A donor in a prolate valley

The masses along x, y and z are 1, 1 and 10. In effective atomic units H = ½p_x² + ½p_y² + 0.05p_z² − 1/r. Enclose E, the lowest level with L_z = m = 2 and even parity under z → −z, in the 3D continuum.

Bounds are rounded outwards (lower ones down, upper ones up), and each ε up to which W ≥ 0 is proved is rounded down. Gaps and percentages come from the printed numbers.

Lowering every inverse mass to 0.1 leaves a Coulomb level with n = 3, so E ≥ −1/(2·0.1·3²) ≥ −0.55556. The kinetic energy contains 0.05(p_x² + p_y² + p_z²) and 0.45(p_x² + p_y²). Each can take part of the charge, as a Coulomb problem in 3 and 2 dimensions with n ≥ 3 and 5/2. Shares in the ratio 0.9 : 5.625 give E ≥ −1/13.05 ≥ −0.07663. From above, the trial function r² e^(−λr) with nℓ = 3d has ⟨H⟩ = (61/140)λ² − (1/3)λ, and λ = 0.38 gives E ≤ −0.06374.

To prove E ≥ ε, show that H − ε has no negative eigenvalue. For a share t of the kinetic energy, write H − ε = [t(p² + λ²)/2 − 1/r] + W. The bracket is diagonal in the Sturmians, which are Coulomb functions with the common exponent λ and ⟨1/r⟩ = 1. Its entries are tλn − 1, with n = radial nodes + ℓ + 1, so only the first few are negative. W is a sum of squares ‖Xψ‖². Projecting each Xψ on a few Sturmians can only lower it, and leaves a finite matrix (Bazley–Fox).

Take t = 0.1, λ = 1.35 and ε = −0.09113, so that W = 0.45(p_x² + p_y²) + 0.000005. Drop the last term, which is positive. Let c₁ to c₉ be ψ's coefficients on (nℓ) = 3d, 4d, 5d, 5g, 6d, 6g, 7d, 7g, 7i. The bracket is nonnegative on all others, and on these it gives
  −0.595c₁² − 0.46c₂² − 0.325c₃² − 0.325c₄² − 0.19c₅² − 0.19c₆² − 0.055c₇² − 0.055c₈² − 0.055c₉².
Projected on n ≤ 6, the term in p_x² + p_y² adds
  1.555(c₁ + (31√6/192)c₂ − 0.03410c₃ + 0.2461c₄ − (√14/56)c₅ + (5√70/448)c₆ − (√14/112)c₇ + 0.03650c₈)²
  + 1.766(c₂ + 0.4656c₃ − (√42/434)c₄ − (8√21/217)c₅ + 0.2361c₆ − (4√21/217)c₇ + 0.09229c₈)²
  + 1.814(c₃ − (√3/54)c₄ + (5√6/36)c₅ − (√30/324)c₆ − (2√6/27)c₇ + 0.1982c₈)²
  + 1.631(c₄ + (6√10/145)c₆ − 0.07904c₈ + 0.4429c₉)²
  + 1.302(c₅ − (√5/45)c₆ + (2/3)c₇ − (√110/90)c₈)²
  + 0.7821(c₆ + (√22/11)c₈ − 0.1209c₉)²
  + 0.6075(c₇)²
  + 0.6075(c₈)²
  + 0.6075(c₉)².
The sum has the diagonal 0.960, 1.55, 1.87, 1.40, 1.38, 0.736, 1.21, 0.811, 0.884. Eliminating c₉ down to c₁ gives the pivots 0.884, 0.800, 1.16, 0.572, 0.834, 0.684, 0.960, 0.500, 0.179. With no negative pivots, E ≥ −0.09113.

Now every square is projected on n ≤ N + 1 and ℓ ≤ max ℓ + 1. The upper bound is Rayleigh–Ritz's on n ≤ N, with its own λ, and both are checked in interval arithmetic.
N | max ℓ | functions | λ | t | lower | upper | gap/binding | seconds, given λ
3 | 2 | 1 | 1.7 | 0.099 | −0.144 | −0.0636 | 1.2 | 0.08
4 | 3 | 2 | 1.5 | 0.096 | −0.109 | −0.0637 | 0.65 | 0.07
5 | 4 | 4 | 1.3 | 0.099 | −0.087 | −0.0679 | 0.27 | 0.07
7 | 6 | 9 | 1.3 | 0.091 | −0.0770 | −0.06906 | 0.11 | 0.08
9 | 8 | 16 | 1 | 0.099 | −0.07001 | −0.06933 | 0.0098 | 0.08
12 | 11 | 30 | 0.8 | 0.099 | −0.069496 | −0.069448 | 6.9e-4 | 0.08
16 | 12 | 54 | 1 | 0.099 | −0.0694785 | −0.0694683 | 1.5e-4 | 0.09
22 | 14 | 98 | 1.2 | 0.096 | −0.06947383 | −0.0694721 | 2.5e-5 | 0.1
30 | 17 | 168 | 1 | 0.099 | −0.06947332 | −0.06947297 | 5.0e-6 | 0.2
42 | 21 | 310 | 1 | 0.099 | −0.069473197 | −0.069473181 | 2.3e-7 | 0.4
The binding energy obeys 0.069473181 ≤ −E ≤ 0.069473197, and relative gaps use its lower end. The earlier lower bounds fall short of the best upper one by 700% (heaviest mass), 10% (split charge) and 31% (the worked projection).

At N = 22 and ε = −0.06947383, W = 0.452(p_x² + p_y²) + 0.002p_z² + 0.00035383. Without the term in p_x² + p_y², the bound is −0.58; without p_z², the bound is −0.06965.

Keeping only the lowest angular momenta, at N = 22 and the same λ, with t searched afresh:
max ℓ | its weight in ψ at N = 42 (uncertified) | lower | upper
2 | 0.8347 | none found | −0.0637
4 | 0.1348 | −0.0726 | −0.0679
6 | 0.0249 | −0.06996 | −0.06909
8 | 0.0046 | −0.069559 | −0.069380
10 | 8.5e-4 | −0.069490 | −0.069452

At N = 22 and λ = 1.2, a small t leaves more Sturmians with tλn < 1, and a large t makes W ≥ 0 fail sooner:
t | 1/(tλ) | W ≥ 0 is proved up to ε = | lower
0.01 | 83.3 | −0.00720 | none found
0.02 | 41.7 | −0.01440 | none found
0.05 | 16.7 | −0.03600 | −0.0694750
0.096 | 8.68 | −0.06912 | −0.06947383
0.098 | 8.50 | −0.07056 | −0.07057

The best Ritz function's moments (uncertified), with the first trial's in brackets, are ⟨1/r⟩ ≈ 0.139 (0.127), ⟨x² + y²⟩ ≈ 79.4 (83.1), ⟨z²⟩ ≈ 3.16 (13.8), ⟨p_x² + p_y²⟩ ≈ 0.131 (0.124) and ⟨p_z²⟩ ≈ 0.0843 (0.0206).

Other levels, bounded the same way:
sector | level | lower | upper | level − E ≥ | ≤
m = 0, even in z | 1 | −0.922393 | −0.922383 | −0.852920 | −0.852909
m = 0, odd in z | 1 | −0.395371 | −0.395356 | −0.325898 | −0.325882
m = 1, even in z | 1 | −0.173774 | −0.173772 | −0.104301 | −0.104298

Varying the mass along z:
mass along z | binding at least | at most
3 | 0.063285 | 0.063289
7 | 0.067875 | 0.067878
10 | 0.069473 | 0.069474
14 | 0.070811 | 0.070814